The magnetization curve of the spin-(½, 3/2, 3/2) Heisenberg bond-alternating diamond chain

Each cell n ∈ ℤ has spins aₙ, bₙ and cₙ of lengths ½, 3/2 and 3/2 (ħ = 1), and

H = H₀ − h Sᶻ_total, with H₀ = Σₙ [aₙ·bₙ + aₙ·cₙ + 1.5 (bₙ·aₙ₊₁ + cₙ·aₙ₊₁) + 0.75 bₙ·cₙ].

Bound M, the ground state's Sᶻ per cell, for h ≥ 0.

Bounds on energies, M and h are rounded outwards (lower ones down, upper ones up). Widths come from the printed bounds.

Let e(h) be the ground-state energy per cell. At h = 6.75, the translates of

K = a₁·b₁ + a₁·c₁ + 1.5 b₁·a₂ + 1.5 c₁·a₂ + 0.75 b₁·c₁ − 3 aᶻ₁ − 3.75 aᶻ₂ − 6.75 bᶻ₁ − 6.75 cᶻ₁

add up to H. The lowest sectors of K begin at −13.734 for total Sᶻ = 1 (12 states), −19.60803 for 2 (8), −19.527 for 3 (4) and −18.1875 for 4 (1). So e(6.75) ≥ −19.609.

Below, L ≤ e comes in the same way from clusters of up to seven spins, with optimized weights. These are separate certificates, which are not printed, and L(6.75) = −19.57 improves on the bound from K. A matrix-product state with ⟨H₀⟩ ≤ ε and magnetization m (both rounded safely) gives e ≤ U = ε − hm, rounded up. Reversing all spins shows that M ≥ 0 for h > 0. A ground state at h is a trial state at h′, so (h′ − h)M ≤ U(h) − L(h′), and the best h′ on each side gives the last column. A cluster certificate proves M = 3.5 for h > 8.751.

h | ε | m | U | L | proved M
0 | −3.9149 | 0.1193 | −3.9149 | −3.966 | within ±1.21
0.75 | −3.6841 | 1.5 | −4.8091 | −4.821 | 1.12 to 2.19
1.5 | −2.6922 | 2.5 | −6.4422 | −6.4471 | 2.16 to 2.51
2.25 | −2.6922 | 2.5 | −8.3172 | −8.3205 | 2.4934 to 2.5006
3 | −2.6922 | 2.5 | −10.1922 | −10.1946 | 2.4967 to 2.5007
3.75 | −2.6922 | 2.5 | −12.0672 | −12.0691 | 2.4978 to 2.5009
4.5 | −2.6922 | 2.5 | −13.9422 | −13.9439 | 2.4985 to 2.5013
5.25 | −2.6922 | 2.5 | −15.8172 | −15.8188 | 2.4989 to 2.5019
6 | −2.6922 | 2.5 | −17.6922 | −17.6941 | 2.4992 to 2.5038
6.75 | −2.6922 | 2.5 | −19.5672 | −19.57 | 2.499 to 2.530
7.5 | −1.9037 | 2.6055 | −21.4449 | −21.464 | 2.50 to 2.90
8.25 | 1.553 | 3.0471 | −23.5855 | −23.615 | 2.82 to 3.31
9 | 5.4375 | 3.5 | −26.0625 | −26.0625 | 3.5

The trial energy −2.6922 − 2.5h exceeds L(1.5) by at most 0.0049 and L(6.75) by at most 0.0028, so 2.5 − 0.0049/(h − 1.5) ≤ M ≤ 2.5 + 0.0028/(6.75 − h) in between. For 2.8125 ≤ h ≤ 5.4375, this keeps M within 2.4962 to 2.5022, where 5/2 is 5/7 of saturation. The trial state at h = 1.5 has, averaged over n, ⟨aᶻₙ⟩ = −0.421, ⟨bᶻₙ⟩ = 1.461, ⟨cᶻₙ⟩ = 1.461, ⟨aₙ·bₙ⟩ = −0.810, ⟨aₙ·cₙ⟩ = −0.810, ⟨bₙ·aₙ₊₁⟩ = −0.920, ⟨cₙ·aₙ₊₁⟩ = −0.920 and ⟨bₙ·cₙ⟩ = 2.250.

At h = 4.5, the rows 2.25 and 6.75 give (−8.3205 + 13.9422)/2.25 ≤ M ≤ (−13.9422 + 19.57)/2.25. That interval depends on the cluster (a run of sites in the order a₁, b₁, c₁, a₂, …) as follows. The row a₁…a₂ beats the −19.609 of K on the same cluster, because K has simple weights in place of the optimal ones.

best of up to three clusters of each length, by the sum of both L | L(2.25) | L(6.75) | M(4.5) | width, as a part of saturation | time
a₁…a₂ | −8.648 | −19.606 | 2.35 to 2.52 | 4.9% | 0.05 s
a₁…b₂ | −8.557 | −19.598 | 2.39 to 2.52 | 3.7% | 0.1 s
b₁…a₃ | −8.338 | −19.589 | 2.490 to 2.510 | 0.57% | 0.3 s
first table (up to 7 spins) | −8.3205 | −19.57 | 2.4985 to 2.5013 | 0.080% | 0.5 s

The rounded table can't prove an exactly flat plateau, but it limits how wide one can be. A state of magnetization M has ⟨H₀⟩ ≥ L + hM for every row of the first table. To be a ground state it must lie at or below every trial energy, which is possible only between the fields listed here for chosen values of M.

M | ⟨H₀⟩ ≥ | lowest h | highest h
1/2 | −3.966 | 0 | (−3.6841 + 3.966)/(1.5 − 0.5) ≤ 0.29
3/2 | −3.696 | (−3.696 + 3.9149)/(1.5 − 0.1193) ≥ 0.15 | (−2.6922 + 3.696)/(2.5 − 1.5) ≤ 1.01
5/2 | −2.6938 | (−2.6938 + 3.6841)/(2.5 − 1.5) ≥ 0.99 | (−1.9037 + 2.6938)/(2.6055 − 2.5) ≤ 7.49